Proving Temple's hypothesis for ¹Σ⁺, ³Σ⁺ and ³Π in BeHe₂⁶⁺ (line, R = 1.5 bohr)

Two electrons move in the continuum around fixed nuclei: Be, He(1) and He(2) lie on a line in that order, with spacing R, where R = 1.5. In atomic units Ĥ = h₁ + h₂ + 1/r₁₂, with h = −∇²/2 − 4/r_Be − 2/r_He(1) − 2/r_He(2). Energies omit the nuclear repulsion, 4/1.5 + 8/1.5 + 8/3 ≈ 10.667. The point group is C∞v, of whose rotations about the z axis only multiples of 45° are used to sort the states. In each of the sectors ¹Σ⁺ (totally symmetric), ³Σ⁺ and ³Π (transforming like x), the levels are E₀ ≤ E₁ ≤ …, with each multiplet counted once. How much repulsion must a bound on E₁ keep for Temple's inequality to bound E₀?

Bounds are rounded outwards (lower ones and ρ down, upper ones up). Gaps and widths come from the printed numbers, and the gaps are rounded up.

For a normalized ψ of K symmetrized correlated Gaussians, λ = ⟨Ĥ⟩ is an upper bound and r = (Ĥ − λ)ψ is the residual. If λ < ρ ≤ E₁, then (Ĥ − E₀)(Ĥ − ρ) ≥ 0, which gives Temple's E₀ ≥ λ − ‖r‖²/(ρ − λ). Even with half its kinetic energy, h is certified to stay above −21. So with T the electrons' kinetic energy and any s > 0, Ĥ + c ≥ (T + s)/2 for c = 42 + s/2. Dividing the product by Ĥ + c discounts the residual's short wavelengths, and gives the weighted bound E₀ ≥ λ − μ(ρ + c)/(ρ − λ) for a certified μ ≥ 2⟨r|(T + s)⁻¹|r⟩. Both norms are rounded up far enough to cover the rounding of λ.

The states of h below −1.48 are counted by the eigenvalues above 1 of its Birman–Schwinger kernel. Expanding that in 1950 Sturmians, with a bound on the rest, shows that eigenvalue number 30 is at most 0.982, so there are only 29: 11×σ + 5×π + 3×δ + φ. Gaussian orbitals |i⟩ approximate those, and 3×π + 6×σ + δ more, marked °, allow for correlation. Bounds on their residuals prove h ≥ Σ eᵢ|i⟩⟨i| − 1.48(1 − P), where P projects on all 43. These are the main ones used below, with their radius about the centre of charge, their mean inverse distance from each kind of centre (which shows where they sit) and their e:

orbital | √⟨r²⟩ | ⟨1/r_Be⟩ | ⟨1/r_He(1)⟩ | ⟨1/r_He(2)⟩ | e
1σ | 1.19 | 3.99 | 0.68 | 0.34 | −10.028
2σ | 0.886 | 0.75 | 2.08 | 0.70 | −5.966
3σ | 1.81 | 0.49 | 0.81 | 1.87 | −4.609
1π | 1.45 | 0.98 | 0.72 | 0.39 | −3.953
4σ | 1.9 | 1.03 | 0.64 | 0.36 | −3.468
5σ | 1.7 | 1.00 | 0.96 | 0.64 | −3.399
2π | 1.8 | 0.63 | 0.73 | 0.58 | −3.053
6σ | 2.1 | 0.54 | 0.69 | 0.63 | −2.688
3π | 2.5 | 0.49 | 0.55 | 0.52 | −2.248
7σ | 3.0 | 0.35 | 0.48 | 0.65 | −2.170
4π | 2.6 | 0.51 | 0.44 | 0.40 | −2.114
5π | 3.2 | 0.40 | 0.42 | 0.35 | −1.764
12σ° | 2.2 | 0.51 | 1.12 | 1.04 | −1.046
7π° | 1.8 | 1.52 | 0.75 | 0.43 | −1.030
16σ° | 1.7 | 3.51 | 0.91 | 0.44 | 0.314

Without repulsion a configuration has its bare energy, the sum of its e. A state with an electron outside P is only known to lie above −10.028 − 1.48 = −11.508, a ceiling on every bound from these orbitals. Bazley's projection restores part of the repulsion: by Cauchy–Schwarz, 1/r₁₂ is at least the operator that is (Q r₁₂ Q)⁻¹ on a set Q of configurations and 0 elsewhere, so that replacement lowers every level. A bound is set either by an eigenvalue of the matrix inside Q or by something left outside. Q starts from the lowest two configurations. Each later step adds the lowest one outside if that holds the bound down, and otherwise the one that gains most at that step. The first few give a certificate: with their bare energies D on a diagonal and a rounded matrix M ≥ Q r₁₂ Q, completing squares in D + M⁻¹ − x leaves as many negative ones as there are eigenvalues below x. That is done with the exact M⁻¹ and shown rounded, without terms under 0.0005, and rounding M and x can leave it a little below the table's row for the same configurations. The conclusions use each table's last row, and not these short certificates. Each table also shows how far below λ the two bounds on E₀ fall with that ρ, rounded up.

¹Σ⁺ has 17·18/2 (σ⊗σ) + 8·9/2 (π⊗π) + 4·5/2 (δ⊗δ) + 1·2/2 (φ⊗φ) = 200 configurations. With K = 128 (5.5 s), λ = −17.7021764, ‖r‖² = 1.42, s = 10, c = 47 and μ = 4.38×10⁻⁶.

added to Q | its bare energy | ρ set by | ρ | ρ − λ | Temple gap | weighted gap
nothing |  | 1σ 2σ | −15.994 | 1.7081764 | 0.832 | 0.0000796
(1σ)² | −10.028 − 10.028 = −20.056 | 1σ 2σ | −15.994 | 1.7081764 | 0.832 | 0.0000796
1σ 2σ | −10.028 − 5.966 = −15.994 | Q's matrix | −15.361 | 2.3411764 | 0.607 | 0.0000592
1σ 3σ | −10.028 − 4.609 = −14.637 | Q's matrix | −15.341 | 2.3611764 | 0.602 | 0.0000588
1σ 5σ | −10.028 − 3.399 = −13.427 | Q's matrix | −15.331 | 2.3711764 | 0.599 | 0.0000585
1σ 6σ | −10.028 − 2.688 = −12.716 | Q's matrix | −15.325 | 2.3771764 | 0.598 | 0.0000584
1σ 16σ° | −10.028 + 0.314 = −9.714 | Q's matrix | −15.321 | 2.3811764 | 0.597 | 0.0000583
all 200 |  | Q's matrix | −15.287 | 2.4151764 | 0.588 | 0.0000576

Dropping the repulsion already gives ρ > λ. For the first three, with x = −15.342:

rows of M | rows of M⁻¹, to four decimals | diagonal of D + M⁻¹ − x
0.551  −0.092  −0.045 | 1.8389  0.1191  0.0505 | −2.8751
−0.092  1.605  −0.435 | 0.1191  0.6596  0.1097 | 0.0076
−0.045  −0.435  2.664 | 0.0505  0.1097  0.3941 | 1.0991

The quadratic form is about −2.875(v₁ − 0.041v₂ − 0.018v₃)² + 1.100(v₃ + 0.102v₂)² + 0.0012v₂². Outside Q nothing is below 1σ 4σ at −13.496, so E₁ ≥ −15.342, against the table's −15.341.

³Σ⁺ has 17·16/2 (σ⊗σ) + 8·7/2 (π⊗π) + 4·3/2 (δ⊗δ) = 170 configurations. With K = 256 (19 s), λ = −15.300636, ‖r‖² = 0.861, s = 10, c = 47 and μ = 7.26×10⁻⁶.

added to Q | its bare energy | ρ set by | ρ | ρ − λ | Temple gap | weighted gap
nothing |  | 1σ 3σ | −14.637 | 0.663636 | 1.30 | 0.000355
1σ 2σ | −10.028 − 5.966 = −15.994 | 1σ 3σ | −14.637 | 0.663636 | 1.30 | 0.000355
1σ 3σ | −10.028 − 4.609 = −14.637 | Q's matrix | −14.239 | 1.061636 | 0.812 | 0.000225
1σ 5σ | −10.028 − 3.399 = −13.427 | Q's matrix | −14.221 | 1.079636 | 0.798 | 0.000221
1σ 6σ | −10.028 − 2.688 = −12.716 | Q's matrix | −14.217 | 1.083636 | 0.795 | 0.000220
1σ 7σ | −10.028 − 2.170 = −12.198 | Q's matrix | −14.215 | 1.085636 | 0.794 | 0.000220
1σ 12σ° | −10.028 − 1.046 = −11.074 | Q's matrix | −14.213 | 1.087636 | 0.792 | 0.000219
all 170 |  | Q's matrix | −14.200 | 1.100636 | 0.783 | 0.000217

Dropping the repulsion already gives ρ > λ. For the first three, with x = −14.221:

rows of M | rows of M⁻¹, to four decimals | diagonal of D + M⁻¹ − x
1.633  −0.417  −0.119 | 0.6492  0.1186  0.0899 | −1.1238
−0.417  2.677  −0.520 | 0.1186  0.4213  0.1508 | 0.0053
−0.119  −0.520  1.546 | 0.0899  0.1508  0.7045 | 1.4985

The quadratic form is about 1.498(v₃ + 0.060v₁ + 0.101v₂)² − 1.129(v₁ − 0.097v₂)² + 0.0008v₂². Outside Q nothing is below 1σ 4σ at −13.496, so E₁ ≥ −14.221.

³Π has 17·8 (σ⊗π) + 8·4 (π⊗δ) + 4·1 (δ⊗φ) = 172 configurations. With K = 256 (40 s), λ = −13.15306, ‖r‖² = 1.20, s = 10, c = 47 and μ = 2.48×10⁻⁵. This ψ also reaches ³Φ, which Bazley's bound puts above −11.508.

added to Q | its bare energy | ρ set by | ρ | ρ − λ | Temple gap | weighted gap
nothing |  | 1σ 2π | −13.081 | 0.07206 | 16.7 | 0.01168
1σ 1π | −10.028 − 3.953 = −13.981 | 1σ 2π | −13.081 | 0.07206 | 16.7 | 0.01168
1σ 2π | −10.028 − 3.053 = −13.081 | Q's matrix | −12.566 | 0.58706 | 2.05 | 0.00146
1σ 3π | −10.028 − 2.248 = −12.276 | Q's matrix | −12.556 | 0.59706 | 2.01 | 0.00144
1σ 4π | −10.028 − 2.114 = −12.142 | Q's matrix | −12.549 | 0.60406 | 1.99 | 0.00142
1σ 5π | −10.028 − 1.764 = −11.792 | Q's matrix | −12.543 | 0.61006 | 1.97 | 0.00141
1σ 7π° | −10.028 − 1.030 = −11.058 | Q's matrix | −12.537 | 0.61606 | 1.95 | 0.00139
all 172 |  | Q's matrix | −12.511 | 0.64206 | 1.87 | 0.00134

Dropping the repulsion already gives ρ > λ. For the first three, with x = −12.557:

rows of M | rows of M⁻¹, to four decimals | diagonal of D + M⁻¹ − x
1.354  −0.352  0.146 | 0.7723  0.1231  −0.0163 | −0.6517
−0.352  2.133  −0.567 | 0.1231  0.5169  0.1046 | −0.0071
0.146  −0.567  2.631 | −0.0163  0.1046  0.4035 | 0.6845

The quadratic form is about 0.685(v₃ − 0.024v₁ + 0.153v₂)² − 0.652(v₁ − 0.193v₂)² + 0.0012v₂². Outside Q nothing is below 1σ 4π at −12.142, so E₁ ≥ −12.557, against the table's −12.556.

Below, E₀ is enclosed by λ and the smallest gap. Separate Ritz calculations bound E₁ from above. The width of E₀'s enclosure is given relative to the ionization energy (the ion's ground energy, from a separate trial function, less this level's upper bound: −10.013 + 17.702 = 7.689 for ¹Σ⁺, −10.013 + 15.300 = 5.287 for ³Σ⁺, −10.013 + 13.153 = 3.140 for ³Π).

sector | leading configurations of E₀ → E₁ (uncertified) | E₀ | width | E₁ | E₁ − E₀
¹Σ⁺ | (1σ)² (97%) → 1σ 2σ (96%) | [−17.7022340, −17.7021764] | 0.00075% | [−15.287, −15.244] | [2.415, 2.459]
³Σ⁺ | 1σ 2σ (98%) → 1σ 3σ (97%) | [−15.300853, −15.300636] | 0.0041% | [−14.2, −14.172] | [1.100, 1.129]
³Π | 1σ 1π (92%) → 1σ 2π (88%) | [−13.15440, −13.15306] | 0.043% | [−12.511, −12.480] | [0.642, 0.675]

The second Ritz value of ψ's Gaussians, −15.231 in ¹Σ⁺, is above E₁ and would be a false ρ. The lowest triplet is ³Σ⁺, as the same methods give ³Π ≥ −13.15440, ³Δ ≥ −11.968 and at least −11.508 in every other sector.